Lower bounds from smaller clusters, for charges (−1, −1, +3, −1, −1) of masses (10, 10, 1, 1, 1)

Five point charges move in continuous three-dimensional space, with H = Σ pᵢ²/2mᵢ + Σᵢ<ⱼ qᵢqⱼ/rᵢⱼ and ħ = 1. Particles 1 to 5 have charges −1, −1, +3, −1, −1 and masses 10, 10, 1, 1, 1. E is the bottom of the spectrum, at zero total momentum, with identical particles symmetric in space. Labels such as 13 name groups of particles. Bound E by splitting H.

Bounds are rounded outwards (lower ones down, upper ones up). Gaps, and percentages of them, come from the printed numbers.

If H is split into pieces, E is at least the sum of their ground energies. An attraction −g/r with kinetic energy νk²/2, where the momentum k is conjugate to the separation, has the ground energy −g²/(2ν). An isolated pair has ν = 1/mᵢ + 1/mⱼ:
attracting pairs | g | ν | energy alone
13, 23 | 3 | 1.1 | −45/11
34, 35 | 3 | 2 | −2.25

Drop the repulsions (12, 14, 15, 24, 25, 45) and divide each particle's kinetic energy equally among its attractions. Rounded down, the pairs get ν₁₃ = ν₂₃ = 0.35; ν₃₄ = ν₃₅ = 1.25, so E ≥ −½[2 × 9/0.35 + 2 × 9/1.25] ≥ −32.915. Better, particle 3 gives 0.5 to 13 and 0.5 to 23. Then ν₁₃ = ν₂₃ = 0.6; ν₃₄ = ν₃₅ = 1, and E ≥ −½[2 × 9/0.6 + 2 × 9/1] = −24.000.

At zero total momentum p₁ can be eliminated, and any combination Σcₙpₙ with cⱼ − cᵢ = 1 (and c₁ = 0) is conjugate to the separation of i and j. A semidefinite program picks
k₁₃ = 0.369p₂ + p₃ + 0.388p₄ + 0.388p₅, ν₁₃ = 0.731
k₂₃ = −0.369p₂ + 0.631p₃ + 0.019p₄ + 0.019p₅, ν₂₃ = 0.731
k₃₄ = −0.164p₃ + 0.836p₄ − 0.004p₅, ν₃₄ = 1.413
k₃₅ = −0.164p₃ − 0.004p₄ + 0.836p₅, ν₃₅ = 1.413
To three decimals, Σνk² is 0.199p₂² + 1.098p₃² + 1.098p₄² + 1.098p₅² + 0.199p₂·p₃ + 0.199p₂·p₄ + 0.199p₂·p₅ + 0.199p₃·p₄ + 0.199p₃·p₅ + 0.202p₄·p₅, and twice the kinetic energy is 0.2p₂² + 1.1p₃² + 1.1p₄² + 1.1p₅² + 0.2p₂·p₃ + 0.2p₂·p₄ + 0.2p₂·p₅ + 0.2p₃·p₄ + 0.2p₃·p₅ + 0.2p₄·p₅. Unrounded, the latter minus the former is positive semidefinite. So E ≥ −½[2 × 9/0.731 + 2 × 9/1.413] ≥ −18.682.

A triple can also keep part of a repulsion. Each takes a positive part of the kinetic form, which fixes its three ν (rounded here, with their shares of the isolated values; the rest of each is spent in triples that lack that pair). Its energy is at least inf (hφ)/φ for its Hamiltonian h and any φ > 0 (Barta). Here log φ is a polynomial of 255 terms in compactified distances, and Bernstein expansions verify the infimum. With optimized shares:
123: potential −1.74/r₁₃ − 1.74/r₂₃ + 1/r₁₂, with ν₁₃ = 0.6027 (55%), ν₂₃ = 0.6027 (55%), ν₁₂ = 0.0463 (23%). Its pair 13 alone would have −2.512, and the triple is above −4.0536.
134 (and likewise 135, 234, 235): potential −0.63/r₁₃ − 1.035/r₃₄ + 1/r₁₄, with ν₁₃ = 0.1892 (17%), ν₃₄ = 0.5018 (25%), ν₁₄ = 0.1340 (12%). Its pair 34 alone would have −1.067, and the triple is above −1.0760.
345: potential −0.93/r₃₄ − 0.93/r₃₅ + 1/r₄₅, with ν₃₄ = 0.6633 (33%), ν₃₅ = 0.6633 (33%), ν₄₅ = 0.8612 (43%). Its pair 34 alone would have −0.6520, and the triple is above −0.6610.
So E ≥ −4.0536 − 4 × 1.0760 − 0.6610 ≥ −9.019.

From above, 300 correlated Gaussians give E ≤ −8.384, in ball arithmetic. Relative to that energy:
pieces | E ≥ | gap | seconds
pairs, equal shares | −32.915 | 293% | –
pairs, tuned shares | −24.000 | 186% | –
pairs, mixed momenta | −18.682 | 123% | 0.02
triples | −9.019 | 7.6% | 63
Thus −9.019 ≤ E ≤ −8.384, from the row for triples. Triples close 94% of the gap that pairs leave.

The rest is uncertified. The triples' own trial energies add up to −8.969, so up to about 7.9% of their gap comes from bounding them, and the rest from the splitting. With the repulsions dropped, the best triples would give about −18.1. In the Gaussian state the repulsion is 2.45 (12), 2.46 (14, 15, 24, 25) and 0.303 (45), or 51% of the pairs' gap of 10.298. Each triple's mean in that state exceeds its bound. The last column is the loss, relative to |E|, of the best splitting without that triple and its copies.
triple | mean | excess, over all copies | loss without it
123 | −3.9334 | 0.1202 | 38%
134 (×4) | −0.9704 | 0.4224 | 53%
345 | −0.5694 | 0.0916 | 4.8%

The relaxations' optimal ⟨1/r⟩, beside the Gaussian state's:
pairs | coupling | pairs' optimum | triples' optimum | Gaussians
12 | +1 | dropped | 2.1 | 2.45
13, 23 | −3 | 4.10 | 2.9 | 3.01
14, 15, 24, 25 | +1 | dropped | 0.54 | 0.614
34, 35 | −3 | 2.12 | 0.80 | 0.649
45 | +1 | dropped | 0.20 | 0.303